Lower bounds from smaller clusters, for charges (−2, +2, +1, −1) of masses (10, 5, 5, 1)

Four point charges move in continuous three-dimensional space, with H = Σ pᵢ²/2mᵢ + Σᵢ<ⱼ qᵢqⱼ/rᵢⱼ and ħ = 1. Particles 1 to 4 have charges −2, +2, +1, −1 and masses 10, 5, 5, 1. E is the bottom of the spectrum, at zero total momentum. Labels such as 12 name groups of particles. Bound E by splitting H.

Bounds are rounded outwards (lower ones down, upper ones up). Gaps, and percentages of them, come from the printed numbers.

If H is split into pieces, E is at least the sum of their ground energies. An attraction −g/r with kinetic energy νk²/2, where the momentum k is conjugate to the separation, has the ground energy −g²/(2ν). An isolated pair has ν = 1/mᵢ + 1/mⱼ:
attracting pairs | g | ν | energy alone
12 | 4 | 0.3 | −80/3
13 | 2 | 0.3 | −20/3
24 | 2 | 1.2 | −5/3
34 | 1 | 1.2 | −5/12

Drop the repulsions (14, 23) and divide each particle's kinetic energy equally among its attractions. Rounded down, the pairs get ν₁₂ = ν₁₃ = 0.15; ν₂₄ = ν₃₄ = 0.6, so E ≥ −½[16/0.15 + 4/0.15 + 4/0.6 + 1/0.6] ≥ −70.834. Better, particle 1 gives all to 12; 2 gives all to 12; 3 gives all to 13; 4 gives 0.67 to 24 and 0.33 to 34. Then ν₁₂ = 0.3; ν₁₃ = 0.2; ν₂₄ = 0.67; ν₃₄ = 0.33, and E ≥ −½[16/0.3 + 4/0.2 + 4/0.67 + 1/0.33] ≥ −41.167.

At zero total momentum p₁ can be eliminated, and any combination Σcₙpₙ with cⱼ − cᵢ = 1 (and c₁ = 0) is conjugate to the separation of i and j. A semidefinite program picks
k₁₂ = p₂ + 0.266p₃ + 0.371p₄, ν₁₂ = 0.297
k₁₃ = 0.078p₂ + p₃ + 0.294p₄, ν₁₃ = 0.275
k₂₄ = −0.025p₂ + 0.029p₃ + 0.975p₄, ν₂₄ = 0.753
k₃₄ = 0.004p₂ − 0.09p₃ + 0.91p₄, ν₃₄ = 0.384
To three decimals, Σνk² is 0.299p₂² + 0.3p₃² + 1.098p₄² + 0.2p₂·p₃ + 0.199p₂·p₄ + 0.2p₃·p₄, and twice the kinetic energy is 0.3p₂² + 0.3p₃² + 1.1p₄² + 0.2p₂·p₃ + 0.2p₂·p₄ + 0.2p₃·p₄. Unrounded, the latter minus the former is positive semidefinite. So E ≥ −½[16/0.297 + 4/0.275 + 4/0.753 + 1/0.384] ≥ −38.167.

A triple can also keep part of a repulsion. Each takes a positive part of the kinetic form, which fixes its three ν (rounded here, with their shares of the isolated values; the rest of each is spent in triples that lack that pair). Its energy is at least inf (hφ)/φ for its Hamiltonian h and any φ > 0 (Barta). Here log φ is a polynomial of 255 terms in compactified distances, and Bernstein expansions verify the infimum. With optimized shares:
123: potential −1.8/r₁₂ − 1.98/r₁₃ + 1.96/r₂₃, with ν₁₂ = 0.1350 (45%), ν₁₃ = 0.2109 (70%), ν₂₃ = 0.1113 (28%). Its pair 12 alone would have −12.00, and the triple is above −12.0434.
124: potential −2.2/r₁₂ − 1.96/r₂₄ + 1.98/r₁₄, with ν₁₂ = 0.1650 (55%), ν₂₄ = 0.2322 (19%), ν₁₄ = 0.0325 (3.0%). Its pair 12 alone would have −14.67, and the triple is above −14.6965.
134: potential −0.02/r₁₃ − 0.51/r₃₄ + 0.02/r₁₄, with ν₁₃ = 0.03838 (13%), ν₃₄ = 0.61200 (51%), ν₁₄ = 0.41811 (38%). Its pair 34 alone would have −0.2125, and the triple is above −0.2136.
234: potential −0.04/r₂₄ − 0.49/r₃₄ + 0.04/r₂₃, with ν₂₄ = 0.4384 (37%), ν₃₄ = 0.5880 (49%), ν₂₃ = 0.0182 (4.6%). Its pair 34 alone would have −0.2042, and the triple is above −0.2047.
So E ≥ −12.0434 − 14.6965 − 0.2136 − 0.2047 ≥ −27.159.

From above, the separately calculated fragments 12 + 34 give E ≤ −27.083, which 200 correlated Gaussians don't improve. Relative to that energy:
pieces | E ≥ | gap | seconds
pairs, equal shares | −70.834 | 162% | –
pairs, tuned shares | −41.167 | 52% | –
pairs, mixed momenta | −38.167 | 41% | 0.03
triples | −27.159 | 0.28% | 100
Thus −27.159 ≤ E ≤ −27.083, from the row for triples. Triples close 99% of the gap that pairs leave.

The rest is uncertified. The triples' own trial energies add up to −27.083, so all of their gap could come from bounding them, and not from the splitting. With the repulsions dropped, the best triples would give about −37.9. The last column is the loss, relative to |E|, of the best splitting without that triple and its copies.
triple | loss without it
123 | 26%
124 | 7.5%
134 | under 0.5%
234 | under 0.5%